Glauber dynamics of the Ising ferromagnet on the dice lattice

Every site of the dice lattice (each hub site has 6 neighbours; each rim site has 3 neighbours) has a spin + or −. A configuration's weight has a factor 2 per bond with equal spins. At rate 1 each site is redrawn given the rest. Bound the generator's least nonzero decay rate Δ, for all large periodic systems whose sides are multiples of 6 cells.

All bounds and ranges are rounded outwards (lower limits down, upper ones up).

Dobrushin's bound. A one-site difference between two coupled copies heals at rate 1. It spreads to a neighbour no faster than its influence, the total variation by which it changes that neighbour's law. So Δ ≥ 1 − Σ influence. Throughout, outside neighbours are treated as independent, even if shared or adjacent, which only adds cases. A site's law, as one neighbour (the partner) changes, with one row for each value of its odds:
other neighbours | odds +:− without the partner | P(+) if the partner is +, − | influence
hub site:
+++++ | 32:1 | 64/65, 16/17 | 48/1105
++++− | 8:1 | 16/17, 4/5 | 12/85
+++−− | 2:1 | 4/5, 1/2 | 3/10
++−−− | 1:2 | 1/2, 1/5 | 3/10
+−−−− | 1:8 | 1/5, 1/17 | 12/85
−−−−− | 1:32 | 1/17, 1/65 | 48/1105
rim site:
++ | 4:1 | 8/9, 2/3 | 2/9
+− | 1:1 | 2/3, 1/3 | 1/3
−− | 1:4 | 1/3, 1/9 | 2/9
Here weighting hub and rim sites 3:2 multiplies each term by the neighbour's weight over the site's, and 1 − max(4·1/3, (9/2)·0.3) is −7/20, so it fails.

Pairs. Minus the generator is a sum H of projectors hₓ = 1 − (conditional average over site x), which commute unless adjacent, so H² ≥ H + Σ{h,h′} over bonds. Also {h,h′} ≥ −c(th + h′/t) for any t > 0, with c the two sites' maximal correlation given the rest. The largest distinct values:
their odds without each other | joint weights | c²
32:1, 4:1 | [[128,16], [2,1]] | 96²/(144·3·130·17) = 32/3315
32:1, 1:1 | [[64,32], [1,2]] | 96²/(96·3·65·34) = 16/1105
8:1, 4:1 | [[32,4], [2,1]] | 24²/(36·3·34·5) = 8/255
8:1, 1:1 | [[16,8], [1,2]] | 24²/(24·3·17·10) = 4/85
2:1, 4:1 | [[8,1], [2,1]] | 6²/(9·3·10·2) = 1/15
2:1, 1:1 | [[4,2], [1,2]] | 6²/(6·3·5·4) = 1/10
So c ≤ 0.3163. Then weighting hub and rim sites 7:5 multiplies each term by the neighbour's weight over the site's, and 1 − max((30/7)·0.3163, (21/5)·0.3163) is about −0.36, so it fails.

Clusters. A semidefinite program shares the products in H² among the bonds and the connected sets of k sites, so that each set's Σb{h,h′} + Σah is ≥ 0 for every boundary. Then Δ ≥ 1 − Σa, summed over the sets that contain a site.
k | shapes | boundary cases | Δ ≥ (each a constant) | Δ ≥ (each a depends on the neighbours) | unknowns in the latter | seconds
2 | 1 | 18 | fails (≈ −0.34) | fails (≈ −0.19) | 18 | 0.01
3 | 2 | 90 | fails (≈ −0.25) | fails (≈ −0.15) | 61 | 0.1
4 | 4 | 339 | fails (≈ −0.22) | fails (≈ −0.12) | 136 | 2

Upper bound. Δ ≤ ⟨H²⟩/⟨H⟩ for any test function. Take Σεₓuₓ, with u = 1, −1 on +, − and ε of one sign, of size 3:2 on hub and rim sites. With dₓ = hₓuₓ, the ratio is 1 + 2Σ_bonds Re(ε*ε′)⟨dd′⟩/Σ_sites |ε|²⟨d²⟩. Each average lies between its extremes over all boundary conditions of a surrounding patch:
patch | ⟨d²⟩ hub | ⟨d²⟩ rim | ⟨dd′⟩ | Δ ≤
9 sites (0.02 s) | 0.243 to 0.66 | 0.46 to 0.814 | −0.199 to −0.056 | 0.677
14 sites (0.05 s) | 0.265 to 0.595 | 0.497 to 0.785 | −0.181 to −0.062 | 0.617
20 sites (0.7 s) | 0.29 to 0.551 | 0.523 to 0.728 | −0.163 to −0.071 | 0.526
Per cell, the last is 1 + (−72·0.071)/(9·0.551 + 8·0.728). So Δ ≤ 0.526, and none of these lower bounds is positive.